Ground-state bootstrap of a loop of three Josephson junctions

Superconducting islands 1 and 2 and the ground, 0, are joined by the junctions 1–0, 1–2 (flux phase π/2) and 2–0 (area 0.5). A junction of the default area, 1, has capacitance C and Josephson energy 15, in units of e²/2C. A further capacitance C joins each of 1–0 and 2–0. H = 4nᵀc⁻¹n + V, where c is the capacitance matrix in units of C, nⱼ = −i ∂/∂φⱼ counts Cooper pairs, with no cut-off, and
  V = −15 cos φ₁ − 7.5 cos φ₂ + 15 sin(φ₁ − φ₂).
Bound the ground energy E₀ on both sides.

Bounds, including derived ones, are rounded outwards (lower ones down, upper ones up). Gaps and growth factors come from the printed numbers.

Here c = [3, −1; −1, 2.5], so the charging energy is (20n₁² + 16n₁n₂ + 24n₂²)/13. For an angle θ, write i[H, θ] = 2κm with [θ, m] = i, and V′ = i[m, V]. The stationarity of m sin tθ is the recursion 2κt⟨m cos tθ m⟩ = ⟨V′ sin tθ⟩ − ½κt³⟨cos tθ⟩. For instance, at t = 1:
  θ = φ₁: κ = 20/13, m = n₁ + 0.4n₂, V′ = 15 sin φ₁ + 3 sin φ₂ + 9 cos(φ₁ − φ₂)
    ⟨m cos θ m⟩ = (195 − 20⟨cos φ₁⟩ + 117⟨sin φ₂⟩ − 195⟨cos 2φ₁⟩ − 39⟨cos(φ₁ + φ₂)⟩ + 39⟨cos(φ₁ − φ₂)⟩ + 117⟨sin(2φ₁ − φ₂)⟩)/80
  θ = φ₁ − φ₂: κ = 28/13, m = (3n₁ − 4n₂)/7, V′ = (45 sin φ₁ − 30 sin φ₂ + 105 cos(φ₁ − φ₂))/7
    ⟨m cos θ m⟩ = (390⟨cos φ₁⟩ + 585⟨cos φ₂⟩ − 196⟨cos(φ₁ − φ₂)⟩ − 585⟨cos(2φ₁ − φ₂)⟩ − 390⟨cos(φ₁ − 2φ₂)⟩ + 1365⟨sin(2φ₁ − 2φ₂)⟩)/784
  θ = φ₂: κ = 24/13, m = (n₁ + 3n₂)/3, V′ = 5 sin φ₁ + 7.5 sin φ₂ − 10 cos(φ₁ − φ₂)
    ⟨m cos θ m⟩ = (195 − 260⟨sin φ₁⟩ − 48⟨cos φ₂⟩ − 130⟨cos(φ₁ + φ₂)⟩ + 130⟨cos(φ₁ − φ₂)⟩ − 195⟨cos 2φ₂⟩ + 260⟨sin(φ₁ − 2φ₂)⟩)/192

For a real periodic F, H is the local energy ε = (H exp F)/exp F plus a positive form in the operators ∂ⱼ − ∂ⱼF. Take
  F = 1.6 cos φ₁ + 0.8 cos φ₂ − 1.5 sin(φ₁ − φ₂)
  ∂₁F = −1.6 sin φ₁ − 1.5 cos(φ₁ − φ₂)
  ∂₂F = −0.8 sin φ₂ + 1.5 cos(φ₁ − φ₂)
  ε = (−3239 − 8150 cos φ₁ + 960 sin φ₁ − 3915 cos φ₂ − 1440 sin φ₂ + 1280 cos 2φ₁ + 512 cos(φ₁ + φ₂) − 512 cos(φ₁ − φ₂) + 7650 sin(φ₁ − φ₂) + 384 cos 2φ₂ − 1440 sin(2φ₁ − φ₂) − 960 sin(φ₁ − 2φ₂) − 1575 cos(2φ₁ − 2φ₂))/650
A sum of squares proves ε ≥ −27, so E₀ ≥ −27. With more harmonics,
  F = 1.85 cos φ₁ + 0.89 cos φ₂ + 0.14 sin φ₂ − 2.04 sin(φ₁ − φ₂) + 0.1 sin(2φ₁ − φ₂) + 0.1 cos(2φ₁ − 2φ₂)
  ε = (−515739 − 772048 cos φ₁ + 145248 sin φ₁ − 380700 cos φ₂ − 213640 sin φ₂ + 171685 cos 2φ₁ − 3560 sin 2φ₁ + 65860 cos(φ₁ + φ₂) + 10360 sin(φ₁ + φ₂) − 65860 cos(φ₁ − φ₂) + 613040 sin(φ₁ − φ₂) + 46350 cos 2φ₂ + 14952 sin 2φ₂ − 14240 cos(2φ₁ − φ₂) − 192680 sin(2φ₁ − φ₂) − 45048 cos(φ₁ − 2φ₂) − 145248 sin(φ₁ − 2φ₂) + 29600 sin(3φ₁ − φ₂) − 234752 cos(2φ₁ − 2φ₂) + 3560 sin(2φ₁ − 2φ₂) + 63000 cos(3φ₁ − 2φ₂) + 14240 cos(2φ₁ − 3φ₂) − 2240 sin(2φ₁ − 3φ₂) − 1800 cos(4φ₁ − 2φ₂) − 57120 sin(3φ₁ − 3φ₂) + 4000 sin(4φ₁ − 3φ₂) + 2800 cos(4φ₁ − 4φ₂))/65000
Now ε ≥ −26.38, so E₀ ≥ −26.38.

At level L, an operator O combines products of up to L of V's exponentials, and of up to L − 1 with one nⱼ. Every state has ⟨O†O⟩ ≥ 0, and the ground state is stationary and has ⟨O†[H, O]⟩ ≥ 0 too. The least and greatest ⟨H⟩ that they allow bound E₀, by exactly checked semidefinite duals. The gap is from the lower bound to the best trial energy, relative to the zero-point energy, E₀ − min V ≈ 7.46.

L | operators | lower, from ⟨O†O⟩ alone | lower | upper | gap | seconds
1 | 9 | −25.94 | −25.90 | none | 0.044 | 0.08
2 | 33 | −25.5745 | −25.56951 | −25.24 | 9.5×10⁻⁵ | 1

Trial states give E₀ ≤ −24.55 (a product state) and E₀ ≤ −25.56880 (all |nⱼ| ≤ 15). With constraints left out at level 2:

restriction | lower | distance from the best trial energy grows by
no exponential multiplies an nⱼ | −25.607 | ×54
only multiples of one term's angle | −25.5704 | ×2.3
no product of two exponentials | −25.580 | ×16
no new operator uses φ₁ | −25.5729 | ×5.8
no new operator uses φ₁ − φ₂ | −25.5721 | ×4.6

The constraints bound other means too. The last two columns are uncertified.

mean of | certified at level 2, with ⟨H⟩ ≤ the trial energy | an optimum of ⟨O†O⟩ ≥ 0 at level 1 | product state
cos φ₁ | [0.83780, 0.83790] | 0.84 | 0.86
sin(φ₁ − φ₂) | [−0.81661, −0.81648] | −0.82 | −0.74
cos φ₂ | [0.58085, 0.58097] | 0.58 | 0.61
n₁² | [1.51293, 1.51372] | 1.38 | 1.40
n₁n₂ | [−0.64212, −0.64139] | −0.58 | 0 within 10⁻⁴
cos(φ₁ − φ₂) | [0.31873, 0.31880] | 0.32 | 0.32
n₂² | [1.1184, 1.1196] | 0.99 | 1.03

With a flux phase of 0 on junction 1–2 instead, level 2 and a trial state put E₀ in [−29.49567, −29.49482], lower by at least 3.92. With a flux phase of π on junction 1–2 instead, level 2 and a trial state put E₀ in [−17.3537, −17.3484], higher by at least 8.21. The harmonic approximation min V + ½Σω, with min V ≈ −33.028 and ω ≈ 6.41, 8.99, gives −25.328, which is provably too high.